The mixture A₅B₃ in a one-dimensional trap, with contact forces

Five bosons A of mass 1 and three bosons B of mass 6 move in ℝ, each with p²/2m + ½mx² (ħ = ω = 1). A pair at distance r has V = 0 for AA, V = −δ(r) for AB and V = 0.25δ(r) for BB. E is the ground-state energy.

Bounds, including those on the pairs' levels, are rounded outwards (lower ones down, upper ones up). The gap and percentages come from the printed numbers.

The total mass is 5 + 18 = 23. Post's identity makes H − 1/2 a sum of pair terms ½wp² + ½kr² + V, with k = mm′/23 and w = (m + m′)²/(23mm′). For gδ(r) the lowest level is η√(wk), where 2Γ(¾ − η/2)/Γ(¼ − η/2) = −γ and γ = g/(w³k)^¼.
pair | number | k | w | √(wk) | γ | η | level ≥
AA | 10 | 1/23 | 4/23 | 0.08696 | 0 | 0.5000 | 0.0434
AB | 15 | 6/23 | 49/138 | 0.304348 | −3.0419803 | −4.600311 | −1.4001
BB | 3 | 36/23 | 4/23 | 0.52174 | 0.82994 | 0.84508 | 0.4409
So E ≥ 0.5 + 10 × 0.0434 − 15 × 1.4001 + 3 × 0.4409 = −18.7448.

The internal kinetic energy of A₅ and B₃ can be reshared, since any normalized mix of pᵢ − P/N, pⱼ − P′/N′ and two species' relative momentum is conjugate to r, with P and P′ their total momenta. A share s from N bosons of total mass M gives like pairs w = 4s/M, and n unlike pairs √w = Σ√(s(N − 1)²/Mn) + √((M + M′)²/23MM′n). A gives 0.002 (was 5/23) to AA and 0.998 (was 18/23) to AB; B gives 0.908 (was 5/23) to AB and 0.092 (was 18/23) to BB (20 ms to optimize).
pair | w, rounded down | √(wk) | γ | η | level ≥
AA | 0.002 × 4/5 ≥ 0.0016000 | 0.008341 | 0 | 0.5000 | 0.0041
AB | [√(0.998 × 16/75) + √(0.908 × 2/135) + √(23/1350)]² ≥ 0.50115 | 0.36157 | −2.349191 | −2.71616 | −0.9821
BB | 0.092 × 2/9 ≥ 0.020444 | 0.1789 | 4.134 | 1.2599 | 0.2253
Now E ≥ 0.5 + 10 × 0.0041 − 15 × 0.9821 + 3 × 0.2253 = −13.5146.

From above take exp(−½Σar²), with a = 0.14 for AA, 1.7 for AB and 2.5 for BB. A pair has ⟨r²⟩ = (1/2)R and ⟨δ⟩ = 1/√(πR), where R is its resistance in a network of conductances a. Modes within A have stiffness 5 × 0.14 + 3 × 1.7 = 5.8 and within B have stiffness 5 × 1.7 + 3 × 2.5 = 16. Energies are rounded up.
pair | R | (1/4)a(1/m + 1/m′) | (1/4)kR | ⟨V⟩ | all such pairs
AA | 2/5.8 ≈ 0.3448 | 0.0700 | 0.0038 | 0 | 0.7380
AB | (4/5)/5.8 + (2/3)/16 + 1/25.50 ≈ 0.2188 | 0.4959 | 0.0143 | −1.2061 | −10.4385
BB | 2/16 ≈ 0.1250 | 0.2084 | 0.0490 | 0.3990 | 1.9692
With the centre of mass, E ≤ −7.2313.

So −13.5146 ≤ E ≤ −7.2313. The gap 6.2833 is 33% of the trial state's Σ|⟨V⟩| = 19.3, and resharing closed 45% of Post's. Gaussians of the unrounded widths overshoot the reshared levels by totals of 0.0086 for AA, 5.4431 for AB and 0.7908 for BB, leaving 0.0408 for the trial state's extra kinetic energy and rounding. Attraction wins, as E is below the free 4. Without the trap this state has internal energy −8.130 or less, so some of the atoms bind by themselves.

Changing only AB gives:
V for AB | A's share to AB | Post | reshared | upper
δ(r) | 0.9 | 7.698 | 7.773 | 10.811
−0.5δ(r) | 0.98 | −2.613 | −1.654 | 0.032
−2δ(r) | 0.999 | −82.204 | −58.115 | −34.330